Order of two Bloch levels at k = (1/2, 1/2, 0) in a base-centred orthorhombic lattice with space group Cmc2₁

A particle in the infinite continuum has H = −∇² + V, with

V = 0.5 C₁ − C₂ + 0.6 C₃
C₁ = sin 2z
C₂ = cos x sin y sin z
C₃ = cos x cos y sin 2z

The coordinates are the phases bᵢ·r of the conventional cell's reciprocal basis, so ∇² = ∂x² + 1.5∂y² + 0.5∂z², with energies in units of ħ²b₁²/2m. Reciprocal vectors G = (h, j, l) have integer entries with h + j even, and |G|² = h² + 1.5j² + 0.5l².

At Bloch vector k = (1/2, 1/2, 0), sector A is even under (x, y, z) → (−x, −y, z + π). Sector B is odd under (−x, −y, z + π). Bound their lowest levels, E_A and E_B, and Δ = E_B − E_A.

Bounds are rounded outwards (lower ones down, upper ones up), and each term in a sum's upper bound is rounded up. Percentages, and bounds on Δ for this V, come from the printed numbers.

Term by term V ≥ −(0.5×1 + 1×1 + 0.6×1) = −2.1, and subdividing the cell proves V ≥ v = −1.47.

Sector A has symmetrized waves of kinetic energy 0.625, 1.125, 1.125, …, of which nine are needed.

function | kinetic energy t | mean square
f₁ = cos(x/2 + y/2) | 0.625 | 1/2
f₂ = sin(x/2 + y/2) sin z | 1.125 | 1/4
f₃ = cos(x/2 + y/2) sin 2z | 2.625 | 1/4
f₄ = sin(3x/2 − y/2) sin z | 3.125 | 1/4
f₅ = sin(x/2 − 3y/2) sin z | 4.125 | 1/4
f₆ = cos(3x/2 − y/2) sin 2z | 4.625 | 1/4
f₇ = cos(x/2 − 3y/2) sin 2z | 5.625 | 1/4
f₈ = sin(3x/2 + 3y/2) sin z | 6.125 | 1/4
f₉ = cos(3x/2 + 3y/2) sin 2z | 7.625 | 1/4

C₁f₁ = f₃
C₂f₁ = (1/4) f₂ − (1/4) f₄ − (1/4) f₅ + (1/4) f₈
C₃f₁ = (1/4) f₃ + (1/4) f₆ + (1/4) f₇ + (1/4) f₉
Vf₁ = −0.25 f₂ + 0.65 f₃ + 0.25 f₄ + 0.25 f₅ + 0.15 f₆ + 0.15 f₇ − 0.25 f₈ + 0.15 f₉

So f₁ has energy θ = 0.625, and squared couplings (after normalization) w₂ = 0.25²/2 = 0.03125, w₃ = 0.65²/2 = 0.21125, w₄ = 0.25²/2 = 0.03125, w₅ = 0.25²/2 = 0.03125, w₆ = 0.15²/2 = 0.01125, w₇ = 0.15²/2 = 0.01125, w₈ = 0.25²/2 = 0.03125 and w₉ = 0.15²/2 = 0.01125. W = V − v is nonnegative with mean 1.47 in f₁, so Cauchy–Schwarz gives W ≥ |Wf₁⟩⟨Wf₁|/⟨f₁, Wf₁⟩ (Aronszajn). This rank-one term lifts the lowest level of −∇² + v from −0.845 to at least E, for any E between that and the next level, −0.345, at which Σ w/(t + v − E) ≤ 1.47²/(E + 0.845) − 1.47. At E = −0.36 the left side is 0.03125/0.015 + 0.21125/1.515 + 0.03125/2.015 + 0.03125/3.015 + 0.01125/3.515 + 0.01125/4.515 + 0.03125/5.015 + 0.01125/6.515 ≤ 2.084 + 0.140 + 0.016 + 0.011 + 0.004 + 0.003 + 0.007 + 0.002 = 2.267 and the right is at least 2.985, so E_A ≥ −0.36. V averages 0 in f₃, so f₁ + u f₃ has energy (0.625 + 0.65 u + 1.3125 u²)/(1 + 0.5 u²), and u = −0.31 gives E_A ≤ 0.53.

Sector B starts at t = 0.625, 1.125, 1.125, …, of which nine are needed.

function | t | mean square
g₁ = sin(x/2 + y/2) | 0.625 | 1/2
g₂ = cos(x/2 + y/2) sin z | 1.125 | 1/4
g₃ = sin(x/2 + y/2) sin 2z | 2.625 | 1/4
g₄ = cos(3x/2 − y/2) sin z | 3.125 | 1/4
g₅ = cos(x/2 − 3y/2) sin z | 4.125 | 1/4
g₆ = sin(3x/2 − y/2) sin 2z | 4.625 | 1/4
g₇ = sin(x/2 − 3y/2) sin 2z | 5.625 | 1/4
g₈ = cos(3x/2 + 3y/2) sin z | 6.125 | 1/4
g₉ = sin(3x/2 + 3y/2) sin 2z | 7.625 | 1/4

C₁g₁ = g₃
C₂g₁ = (1/4) g₂ + (1/4) g₄ − (1/4) g₅ − (1/4) g₈
C₃g₁ = −(1/4) g₃ + (1/4) g₆ − (1/4) g₇ + (1/4) g₉
Vg₁ = −0.25 g₂ + 0.35 g₃ − 0.25 g₄ + 0.25 g₅ + 0.15 g₆ − 0.15 g₇ + 0.25 g₈ + 0.15 g₉

Here θ = 0.625, and w₂ = 0.25²/2 = 0.03125, w₃ = 0.35²/2 = 0.06125, w₄ = 0.25²/2 = 0.03125, w₅ = 0.25²/2 = 0.03125, w₆ = 0.15²/2 = 0.01125, w₇ = 0.15²/2 = 0.01125, w₈ = 0.25²/2 = 0.03125 and w₉ = 0.15²/2 = 0.01125. Now W has mean 1.47, and E = −0.36 lies between −0.845 and −0.345. The sum is 0.03125/0.015 + 0.06125/1.515 + 0.03125/2.015 + 0.03125/3.015 + 0.01125/3.515 + 0.01125/4.515 + 0.03125/5.015 + 0.01125/6.515 ≤ 2.084 + 0.041 + 0.016 + 0.011 + 0.004 + 0.003 + 0.007 + 0.002 = 2.168, against 1.47²/0.485 − 1.47 ≥ 2.985, so E_B ≥ −0.36. V averages 0 in g₂, so g₁ + u g₂ has energy (0.625 − 0.25 u + 0.5625 u²)/(1 + 0.5 u²), and u = 0.45 gives E_B ≤ 0.57.

So far −0.89 ≤ Δ ≤ 0.93, which leaves the order open. Now let P project on a sector's n functions of least kinetic energy, listed above or not. Ritz's upper bound ignores the rest. Schur's lower bound keeps the couplings to them, but lowers V to −1.47 among them. Aronszajn's lowers W = V + 1.47 ≥ 0 to WP(PWP)⁻¹PW, and also bounds the second level, which Temple's inequality needs.

sector | n | Ritz (upper) | Schur | Aronszajn | Temple | (upper − best lower)/splitting | time
A | 1 | 0.63 | −0.39 | −0.36 | no bound | 2393% | 4 ms
A | 3 | 0.57 | 0.27 | 0.31 | −0.57 | 628% | 4 ms
A | 8 | 0.458 | 0.418 | 0.421 | 0.200 | 89% | 5 ms
A | 18 | 0.440 | 0.428 | 0.428 | 0.328 | 29% | 6 ms
A | 41 | 0.43069 | 0.43045 | 0.43046 | 0.42619 | 0.56% | 10 ms
A | 93 | 0.4304872 | 0.4304836 | 0.4304837 | 0.4303650 | 0.0085% | 23 ms
A | 213 | 0.43048395 | 0.43048393 | 0.43048393 | 0.43048378 | 4.8×10⁻⁵% | 0.1 s
B | 1 | 0.63 | −0.38 | −0.36 | no bound | 2393% | 5 ms
B | 3 | 0.55 | 0.39 | 0.40 | −0.51 | 363% | 5 ms
B | 8 | 0.501 | 0.458 | 0.461 | 0.034 | 97% | 5 ms
B | 18 | 0.4793 | 0.4697 | 0.4699 | 0.3317 | 23% | 7 ms
B | 41 | 0.47202 | 0.47184 | 0.47184 | 0.46639 | 0.44% | 12 ms
B | 93 | 0.4718646 | 0.4718619 | 0.4718619 | 0.4717199 | 0.0065% | 22 ms
B | 213 | 0.47186212 | 0.47186211 | 0.47186211 | 0.47186188 | 2.4×10⁻⁵% | 0.1 s

Hence 0.04137816 ≤ Δ ≤ 0.04137819, and A is lower. Among all the levels at this k (uncertified), E_A is band 1 and E_B is band 2.

First-order perturbation theory gives Δ = 0, missing the splitting. Second order gives 0.625 − 0.03125/0.5 − 0.21125/2 − 0.03125/2.5 − 0.03125/3.5 − 0.01125/4 − 0.01125/5 − 0.03125/5.5 − 0.01125/7 ≈ 0.4231 for A, which is provably too low, by about 18% of |Δ|. For B it gives 0.625 − 0.03125/0.5 − 0.06125/2 − 0.03125/2.5 − 0.03125/3.5 − 0.01125/4 − 0.01125/5 − 0.03125/5.5 − 0.01125/7 ≈ 0.4981, which is provably too high, by about 63% of |Δ|.

With λV in place of V, the two unrounded second-order sums predict Δ ≈ 0.075 λ².

λ | predicted | certified Δ
−1 | 0.0750 | [0.0413, 0.0414]
0.25 | 0.00469 | [0.00454, 0.00455]
0.5 | 0.0188 | [0.0165, 0.0166]
1 | 0.0750 | [0.0413, 0.0414]
2 | 0.300 | [0.0332, 0.0333]
4 | 1.20 | [0.00779, 0.00780]